Relaxation rate of a facilitated spin chain

In equilibrium the sites of an infinite chain independently hold 0 or 1, with probabilities 1/5 and 4/5. Site i is redrawn at rate 1 if at least one of the sets {i − 2, i − 1}, {i − 2, i + 2}, {i − 1, i + 2} and {i + 1, i + 2} holds only 1's, and is frozen otherwise. Bound the generator's gap Δ.

All bounds are rounded outwards (lower ones down, upper ones up). The percentage width comes from the printed bounds.

Minus the generator is H = Σhᵢ, where hᵢ = g(1 − average over site i), and the rate g depends on the context, which is written with a dot for that site. A site with 11 on its right is always mobile, so that string can spread to free any site, and only constants are invariant.

On 2 free sites (in parentheses) between fixed ones, the nonzero blocks of H are
00(00,01,10,11)11 (and 3 more with this spectrum): [[4,−4,0,0], [−1,5,0,−4], [0,0,4,−4], [0,−1,−1,2]]/5, characteristic polynomial x(x − 1)(5x² − 10x + 4), eigenvalues 0, (5 − √5)/5, 1, (5 + √5)/5
00(01,11)10 (and 7 more with this spectrum): [[4,−4], [−1,1]]/5, eigenvalues 0, 1
01(00,01,10,11)11 (and 3 more with this spectrum): [[8,−4,−4,0], [−1,5,0,−4], [−1,0,5,−4], [0,−1,−1,2]]/5, eigenvalues 0, 1 (×2), 2

On 3 free sites, the slowest blocks of H are
00(000,001,010,011,100,101,110,111)11: [[4,−4,0,0,0,0,0,0], [−1,5,0,−4,0,0,0,0], [0,0,4,−4,0,0,0,0], [0,−1,−1,6,0,0,0,−4], [0,0,0,0,8,−4,−4,0], [0,0,0,0,−1,5,0,−4], [0,0,0,0,−1,0,5,−4], [0,0,0,−1,0,−1,−1,3]]/5, characteristic polynomial x(x − 1)²(625x⁵ − 3750x⁴ + 8375x³ − 8550x² + 3916x − 640), eigenvalues 0, 0.381, 0.623, 1 (×2), 1.21, …
11(000,001,010,011,100,101,110,111)00: [[4,0,0,0,−4,0,0,0], [0,4,0,0,0,−4,0,0], [0,0,4,0,0,0,−4,0], [0,0,0,4,0,0,0,−4], [−1,0,0,0,5,0,−4,0], [0,−1,0,0,0,5,0,−4], [0,0,−1,0,−1,0,6,−4], [0,0,0,−1,0,−1,−1,3]]/5, characteristic polynomial x(x − 1)(5x² − 10x + 4)(125x⁴ − 500x³ + 675x² − 360x + 64), eigenvalues 0, 0.376, (5 − √5)/5, 0.641, 1, …

Upper bounds. A test function Σₓe^(ikx)uₓ gives Δ ≤ f/S, its Dirichlet form over its variance, per site. Below, [w] is 1 where the string w occurs and 0 elsewhere. For u = [000000] at k = 0, f sums probability × rate × |change|² over one direction of each move that contributes: 00000(1→0)11 64/390625 × 1/5 × 1; 11(1→0)00000 64/390625 × 1/5 × 1. S is the Fourier sum of the covariances at all distances, and both come from unrounded values. The best few distinct bounds from each length of string, with k the best multiple of π/2 or π/3 for each u:
u | mean | covariance at distance 0, 1, … | k | S | f | Δ ≤
[0] | 1/5 | 4/25 | 0 | 4/25 | 2304/15625 | 576/625
[01] | 4/25 | 84/625, −16/625 | π | 116/625 | 576/3125 | 144/145
[11] | 16/25 | 144/625, 64/625 | 0 | 272/625 | 6848/15625 | 428/425
[010] | 4/125 | 484/15625, −16/15625, 64/15625 | π | 644/15625 | 128/3125 | 160/161
[101] | 16/125 | 0.112, −256/15625, 64/15625 | π | 2384/15625 | 2368/15625 | 148/149
[0000] | 1/625 | 0.00160, 0.000317, 24/390625, 4/390625 | 0 | 928/390625 | 128/78125 | 20/29
[00000] | 1/3125 | 0.000320, 0.0000639, 0.0000127, 2.46×10⁻⁶, … | 0 | 0.000479 | 0.000328 | 0.685
[000000] | 1/15625 | 0.0000640, 0.0000128, 2.56×10⁻⁶, 5.08×10⁻⁷, … | 0 | 23424/244140625 | 128/1953125 | 125/183
Optimizing u on 2, 3, 7, 9 sites (2, 4, 64, 256 parameters, 0.4 s) gives Δ ≤ 0.911, 0.787, 0.431, 0.388 at k = 0.

Lower bounds. Let εₘ be the least nonzero level of m consecutive terms with the worst fixed boundary. Terms more than 2 apart commute, so their products are ≥ 0, and ‖h‖ ≤ 1. Squaring the block and adding its translates, as Knabe did, then gives Δ ≥ (mεₘ − 2²)/(m − 2), which no length below makes positive. More flexibly, a semidefinite program makes Σᵢⱼhᵢhⱼ/(m − |i − j|) − γΣhᵢ/m + Y⊗1 − 1⊗Y ≥ 0 on the block, where Y acts on the excited states of m − 1 terms, within each class of strings that they connect. Over all translates Y cancels and only distant products are missing, so H² ≥ γH and Δ ≥ γ.
m | largest matrix | εₘ ≥ | that boundary | unknowns in Y | γ | seconds
3 | 8 | 0.3756 | 11…00 | 56 | fails (≈ −0.011) | 0.05
4 | 16 | 0.2907 | 11…00 | 301 | 0.0794 | 0.2
5 | 32 | 0.2477 | 11…00 | 1402 | 0.137 | 1
6 | 64 | 0.2203 | 11…00 | 6260 | 0.140 | 38
7 | 128 | 0.2031 | 11…00 | – | not run | 0.1
8 | 256 | 0.1910 | 11…00 | – | not run | 0.5

What mattered at m = 5. Each version of that inequality is limited by a worst block state (uncertified), whose products at distance 0, 1, … add up to about the best γ, in units of its energy. With Y = 0 it has 12, 13, 33, 19, 23% of its energy on successive terms, whereas Y forces equal shares.
version | % of its energy in the leading contexts | products by distance | γ
Y = 0 | 11·00: 51, 11·10: 40, 11·01: 6, 11·11: 2, the rest: 1 | 1.000, −0.398, −0.700, 0.029, 0.008 | none
no products beyond distance 2 | 11·10: 40, 11·00: 31, 11·11: 7, 00·11: 6, the rest: 16 | 1.0000, −0.3677, −0.5717 | 0.0605
full | 11·10: 41, 11·00: 38, 11·01: 7, 00·11: 5, the rest: 9 | 1.000, −0.381, −0.511, 0.020, 0.010 | 0.137

So 0.140 ≤ Δ ≤ 0.388, a width of 64% of the upper bound.